Four electrons in a quartic double well, in one dimension

Four electrons (ħ = m = 1) move in the continuum on the whole line, in the potential v(x) = 0.1x⁴ − 0.2x². They have the softened Coulomb repulsion w(r) = 0.5/√(r² + 0.0625). E is the lowest singlet, and E′ the lowest triplet.

Bounds, including those on v, orbital energies and Onsager's cost, are rounded outwards (lower ones down, upper ones up). Gaps and the percentage recovered come from the printed numbers.

Cutting the line at ±5 with Neumann conditions can only lower E, and v ≥ 57.500 outside. With one, two, three or four electrons out there, their repulsion dropped and the rest bounded as below, the energy is at least 2.631 + 57.500 = 60.131, 0.963 + 2 × 57.500 = 115.963, 0.169 + 3 × 57.500 = 172.669 or 4 × 57.500 = 230.000. So a lower bound for |x| < 5 holds on the whole line, up to 60.131.

Inside the cuts, orbitals 1 to 5 have energies of at least 0.169, 0.776, 1.735, 2.852, 4.105. Dropping w gives E ≥ 2 × 0.169 + 2 × 0.776 = 1.890.

Onsager: w is positive definite, so the four electrons with countercharges 0.7, 0.8, 0.8 and 0.7 at −1.5, −0.75, 0.75 and 1.5 have energy ≥ 0, self-terms included. In place of their repulsion, v gains 0.7w(|x + 1.5|) + 0.8w(|x + 0.75|) + 0.8w(|x − 0.75|) + 0.7w(|x − 1.5|), at a cost of ½(4 + 0.7² + 0.8² + 0.8² + 0.7²)w(0) + 1.12w(0.75) + 0.64w(1.5) + 1.12w(2.25) + 0.49w(3) ≤ 7.508. The new levels inside the cuts give E ≥ 2 × 2.068 + 2 × 2.681 − 7.508 = 1.990, recovering 3% of w's effect (about 2.99).

A preliminary trial state gives E ≤ 4.89. Bazley's inequality w ≥ P[P(w + c)⁻¹P]⁻¹P − c holds for any projection P and shift c > 0. If P keeps the orbital products with energy under the cutoff 4.89 + 6c, all others stay at or above 4.89, and a finite matrix gives the bound. Projected singly, the pairs in the orbitals (1,1,2,2), even or odd under exchange, would trade means for harmonic means:
pair | number | ⟨w⟩ | 1/⟨1/(w + 0.2)⟩ − 0.2
(1,1) even | 1 | 0.742 | 0.523
(1,2) odd | 3 | 0.588 − 0.274 ≈ 0.314 | 0.277
(1,2) even | 1 | 0.588 + 0.274 ≈ 0.862 | 0.634
(2,2) even | 1 | 0.635 | 0.383
First order is about 1.890 + 0.742 + 3 × 0.314 + 0.862 + 0.635 ≈ 5.071. The cutoff 6.09 keeps 14 singlets and gives 4.685. The best trial state's main configurations in the first eight orbitals have these uncertified weights.
orbitals | energy | in that matrix's lowest state | in the best trial state
(1,1,2,2) | 2 × 0.169 + 2 × 0.776 = 1.890 | 0.9412 | 0.9239
(1,2,2,3) | 0.169 + 2 × 0.776 + 1.735 = 3.456 | 0.0281 | 0.0293
(1,1,2,4) | 2 × 0.169 + 0.776 + 2.852 = 3.966 | 0.0209 | 0.0264
(1,1,3,3) | 2 × 0.169 + 2 × 1.735 = 3.808 | 0.0071 | 0.0093
(2,2,3,3) | 2 × 0.776 + 2 × 1.735 = 5.022 | 0.0009 | 0.0020
(1,2,3,4) | 0.169 + 0.776 + 1.735 + 2.852 = 5.532 | 0.0009 | 0.0016
(1,2,2,5) | 0.169 + 2 × 0.776 + 4.105 = 5.826 | 0.0006 | 0.0013
all others | – | 0.0003 | 0.0062

Rayleigh–Ritz with walls at ±5 gives upper bounds, and gaps are relative to w's effect, 2.99.
c | cutoff | Neumann states | lower | upper | gap | time
0.2 | 6.09 | 14 | 4.68 | 4.92 | 8.0% | 30 ms
0.7 | 9.09 | 44 | 4.798 | 4.894 | 3.2% | 40 ms
1.5 | 13.89 | 148 | 4.850 | 4.886 | 1.2% | 60 ms
3 | 22.89 | 624 | 4.871 | 4.883 | 0.40% | 0.23 s
So 4.871 ≤ E ≤ 4.883. The trial state has ⟨Σw⟩ ≈ 2.82 and largest natural occupations 1.984, 1.972, 0.031, 0.010.

The same method encloses the other states.
state | bound without w (inside the cuts) | main orbitals and weight | lower | upper | minus E
lowest triplet | 2.849 | (1,1,2,3), 94% | 5.5940 | 5.6025 | [0.7110, 0.7315]
lowest quintet | 5.532 | (1,2,3,4), 98% | 7.56479 | 7.56578 | [2.68179, 2.69478]
The ratio of the quintet's excitation energy to the triplet's lies in [3.66, 3.80].

Other repulsions give:
w | E | E′ − E
0.05/√(r² + 0.0625) | [2.20834, 2.20859] | [0.93062, 0.93107]
0.125/√(r² + 0.0625) | [2.6738, 2.6751] | [0.88985, 0.89214]
0.25/√(r² + 0.0625) | [3.4291, 3.4333] | [0.8256, 0.8331]
0.75/√(r² + 0.0625) | [6.221, 6.254] | [0.599, 0.660]